From D towards DQG, one inequality at a time: FSiC⁻ with C–Si–F at 120°, (6e, 5o)

The model geometry is Cs, with these bond lengths in Å: Si–C 1.71; Si–F 1.69. Angle: F–Si–C 143°. From there the angle C–Si–F is set to 120°. H is the Coulomb Hamiltonian of 6 electrons in the 5 natural orbitals of a ¹A′ CASSCF/cc-pVDZ solution, with 12 inner orbitals (10 a′, 2 a″) kept full. This finite model is defined by its integrals in double precision, and its lower bounds say nothing about the continuum.

Orbitals (Cs labels; main atomic weights):
1 (a′): σ(Si–C); C 2s 69%, C 2p 15%
2 (a″): π(Si–C); C 2p 51%, Si 3p 47%
3 (a′): mixed; Si 3p 43%, Si 3s 29%
4 (a′): nonbonding; C 2p 70%, Si 3p 18%
5 (a″): π*(Si–C); Si 3p 49%, C 2p 47%

The determinant Φ with occupations |22200⟩ lies at −426.0887 hartree. E is H's lowest singlet eigenvalue, in millihartree (mEh) from there, and −E will be called the correlation energy. Starting from the D lower bound, how much does each short violated inequality of type Q or G buy?

Energy bounds are rounded outwards (lower ones down, upper ones up). The gaps and percentages that follow come from the printed numbers.

⟨H⟩ is linear in the one- and two-electron density matrices (the moments), so its minimum under conditions that every state obeys is a lower bound, here certified in interval arithmetic. The minimizing moments are called the optimum. With annihilators a, occupations n = a†a and their total N, ⟨B†B⟩ ≥ 0 for any linear combination B of monomials aa (D), a†a† (Q) or a†a (G). The moments are spin-invariant, and obey the sum rules ⟨X(N − 6)⟩ = ⟨XS_z⟩ = 0 for X = 1 or a†a.

Full CI (28 ¹A′ functions) gives a state Ψ with the leading weights |22200⟩ 0.889, |21111⟩ 0.038, |22020⟩ 0.027, |20202⟩ 0.027, |02220⟩ 0.0042, |22002⟩ 0.0042 and occupations 1.988, 1.895, 1.886, 0.118, 0.112. Ψ proves E ≤ −72.90 and is numerically exact, so a lower bound's gap to that is its own slack. D gives E ≥ −1704.0, a gap of 2237% of the correlation energy, and DQG gives E ≥ −79.24 (8.7%, in 0.02 s). Each step below finds a few monomials that expose a violation in the last optimum, imposes the condition on all their combinations (a small block of its matrix), and minimizes again. Progress is given as a share of the way from D to DQG. Moments are uncertified, and those of the D optimum include the occupations 2.790, 0.015, 2.600, 0.579, 0.015.

Step 1. The optimum violates G on orbitals 1 [σ(Si–C)] and 3 [mixed]. For B = a†₁↑a₃↓, B†B = (1−n₁↑)n₃↓ = n₃↓ − n₁↑n₃↓ has the mean 0.005 in Ψ, but −1.677 in that optimum. Then E ≥ −1412.2, up by 291.8, and 18% of the way.

Step 2. The optimum violates G on orbitals 1 [σ(Si–C)], 3 [mixed] and 4 [nonbonding]. Take B₁ = a†₁↑a₃↑ and B₂ = a†₃↓a₄↓.
rounded mean of | Ψ | after step 1
B₁†B₁ = (1−n₁↑)n₃↑ = n₃↑ − n₁↑n₃↑ | 0.006 | −0.335
B₂†B₂ = (1−n₃↓)n₄↓ = n₄↓ − n₃↓n₄↓ | 0.049 | −0.495
B₁†B₂ = a†₃↑a₁↑a†₃↓a₄↓ = a†₃↑a†₃↓a₄↓a₁↑ | −0.001 | −1.316
The last column's −0.495 for B₂ is already impossible, and the cross term makes it worse. For B = B₁ + B₂, ⟨B†B⟩ = −0.335 − 0.495 − 2×1.316 = −3.462, against 0.053 in Ψ. Then E ≥ −1225.6, up by 186.6, and 29% of the way.

Step 3. The optimum violates G on orbitals 1 [σ(Si–C)], 2 [π(Si–C)] and 5 [π*(Si–C)]. Take B₁ = a†₅↑a₁↓ and B₂ = a†₂↑a₁↓.
rounded mean of | Ψ | after step 2
B₁†B₁ = n₁↓(1−n₅↑) = n₁↓ − n₁↓n₅↑ | 0.939 | −0.145
B₂†B₂ = n₁↓(1−n₂↑) = n₁↓ − n₁↓n₂↑ | 0.052 | −0.585
B₁†B₂ = −n₁↓a†₂↑a₅↑ | 0.000 | −1.572
The last column's −0.585 for B₂ is already impossible, and the cross term makes it worse. For B = B₁ + B₂, ⟨B†B⟩ = −0.145 − 0.585 − 2×1.572 = −3.874, against 0.991 in Ψ. Then E ≥ −1118.7, up by 106.9, and 36% of the way.

Step 4. The optimum violates G on orbitals 1 [σ(Si–C)], 2 [π(Si–C)], 3 [mixed] and 5 [π*(Si–C)]. Take B₁ = a†₁↑a₂↑ and B₂ = a†₃↓a₅↓.
rounded mean of | Ψ | after step 3
B₁†B₁ = (1−n₁↑)n₂↑ = n₂↑ − n₁↑n₂↑ | 0.006 | −0.128
B₂†B₂ = (1−n₃↓)n₅↓ = n₅↓ − n₃↓n₅↓ | 0.015 | −0.206
B₁†B₂ = a†₂↑a₁↑a†₃↓a₅↓ = a†₂↑a†₃↓a₅↓a₁↑ | 0.000 | −0.775
The last column's −0.206 for B₂ is already impossible, and the cross term makes it worse. For B = B₁ + B₂, ⟨B†B⟩ = −0.128 − 0.206 − 2×0.775 = −1.884, against 0.021 in Ψ. Then E ≥ −1069.9, up by 48.8, and 39% of the way.

Step 5. The optimum violates G on orbitals 2 [π(Si–C)] and 3 [mixed]. For B = a†₃↑a₂↓, B†B = n₂↓(1−n₃↑) = n₂↓ − n₂↓n₃↑ has the mean 0.036 in Ψ, but −0.554 in that optimum. Then E ≥ −1047.8, up by 22.1, and 40% of the way.

Step 6. The optimum violates G on orbitals 1 [σ(Si–C)], 3 [mixed] and 4 [nonbonding]. Take B₁ = a†₄↑a₁↓ and B₂ = a†₃↑a₁↓.
rounded mean of | Ψ | after step 5
B₁†B₁ = n₁↓(1−n₄↑) = n₁↓ − n₁↓n₄↑ | 0.940 | 0.408
B₂†B₂ = n₁↓(1−n₃↑) = n₁↓ − n₁↓n₃↑ | 0.056 | −0.104
B₁†B₂ = −n₁↓a†₃↑a₄↑ | 0.000 | −0.588
The last column's −0.104 for B₂ is already impossible, and the cross term makes it worse. For B = B₁ + B₂, ⟨B†B⟩ = 0.408 − 0.104 − 2×0.588 = −0.872, against 0.996 in Ψ. Then E ≥ −997.3, up by 50.5, and 43% of the way.

Step 7. The optimum violates G on orbitals 1 [σ(Si–C)], 2 [π(Si–C)] and 5 [π*(Si–C)]. Take B₁ = a†₁↑a₅↓ and B₂ = a†₁↑a₂↓.
rounded mean of | Ψ | after step 6
B₁†B₁ = (1−n₁↑)n₅↓ = n₅↓ − n₁↑n₅↓ | 0.002 | −0.082
B₂†B₂ = (1−n₁↑)n₂↓ = n₂↓ − n₁↑n₂↓ | 0.006 | −0.123
B₁†B₂ = (1 − n₁↑)a†₅↓a₂↓ | 0.000 | −0.408
The last column's −0.123 for B₂ is already impossible, and the cross term makes it worse. For B = B₁ + B₂, ⟨B†B⟩ = −0.082 − 0.123 − 2×0.408 = −1.021, against 0.008 in Ψ. Then E ≥ −907.4, up by 89.9, and 49% of the way.

Step 8. The optimum violates G on orbitals 1 [σ(Si–C)] and 2 [π(Si–C)]. Take B₁ = a†₂↓a₁↓ and B₂ = a†₁↑a₂↑.
rounded mean of | Ψ | after step 7
B₁†B₁ = n₁↓(1−n₂↓) = n₁↓ − n₁↓n₂↓ | 0.052 | 0.095
B₂†B₂ = (1−n₁↑)n₂↑ = n₂↑ − n₁↑n₂↑ | 0.006 | 0.010
B₁†B₂ = a†₁↓a₂↓a†₁↑a₂↑ = a†₁↑a†₁↓a₂↓a₂↑ | 0.007 | −0.774
In the last column the cross term's size exceeds the Cauchy–Schwarz limit √(0.095×0.010) = 0.031. For B = B₁ + B₂, ⟨B†B⟩ = 0.095 + 0.010 − 2×0.774 = −1.443, against 0.072 in Ψ. Then E ≥ −890.1, up by 17.3, and 50% of the way.

Step 9. The optimum violates Q on orbitals 1 [σ(Si–C)] and 3 [mixed]. Take B₁ = a†₁↑a†₃↓ and B₂ = a†₁↑a†₁↓.
rounded mean of | Ψ | after step 8
B₁†B₁ = (1−n₁↑)(1−n₃↓) = 1 − n₁↑ − n₃↓ + n₁↑n₃↓ | 0.001 | 0.129
B₂†B₂ = (1−n₁↑)(1−n₁↓) = 1 − n₁↑ − n₁↓ + n₁↑n₁↓ | 0.005 | 0.022
B₁†B₂ = −(1 − n₁↑)a†₁↓a₃↓ | −0.001 | 0.649
In the last column the cross term's size exceeds the Cauchy–Schwarz limit √(0.129×0.022) = 0.053. For B = B₁ − B₂, ⟨B†B⟩ = 0.129 + 0.022 − 2×0.649 = −1.147, against 0.008 in Ψ. Then E ≥ −826.4, up by 63.7, and 54% of the way.

Step 10. The optimum violates G on orbitals 2 [π(Si–C)], 3 [mixed], 4 [nonbonding] and 5 [π*(Si–C)]. Take B₁ = a†₄↑a₅↓ and B₂ = a†₃↑a₂↓.
rounded mean of | Ψ | after step 9
B₁†B₁ = (1−n₄↑)n₅↓ = n₅↓ − n₄↑n₅↓ | 0.035 | 0.200
B₂†B₂ = n₂↓(1−n₃↑) = n₂↓ − n₂↓n₃↑ | 0.036 | 0.000
B₁†B₂ = a†₅↓a₄↑a†₃↑a₂↓ = a†₃↑a†₅↓a₄↑a₂↓ | −0.017 | 0.558
In the last column B₂ has a mean square of about zero, which by Cauchy–Schwarz leaves no room for such a cross term. For B = B₁ − B₂, ⟨B†B⟩ = 0.200 + 0.000 − 2×0.558 = −0.916, against 0.105 in Ψ. Then E ≥ −803.9, up by 22.5, and 55% of the way.

Some later steps, taken in the same way:
step | type | the block's lowest eigenvalue | E ≥ | of the way | gap over −E
15 | Q | −0.36 | −758.1 | 58% | 940%
20 | Q | −0.31 | −690.2 | 62% | 847%
30 | Q | −0.15 | −537.7 | 72% | 638%
40 | Q | −0.12 | −408.3 | 80% | 460%

At step 10, withdrawing the block of step 1, 2, 3, 4, 5, 6, 7, 8, 9 or 10 would cost under 0.1, 125.6, under 0.1, 7.6, under 0.1, 45.0, 30.1, 13.3, 77.3 or 22.5 mEh. After step 40, the whole matrices still have an eigenvalue of −0.51 in Q and −1.3 in G.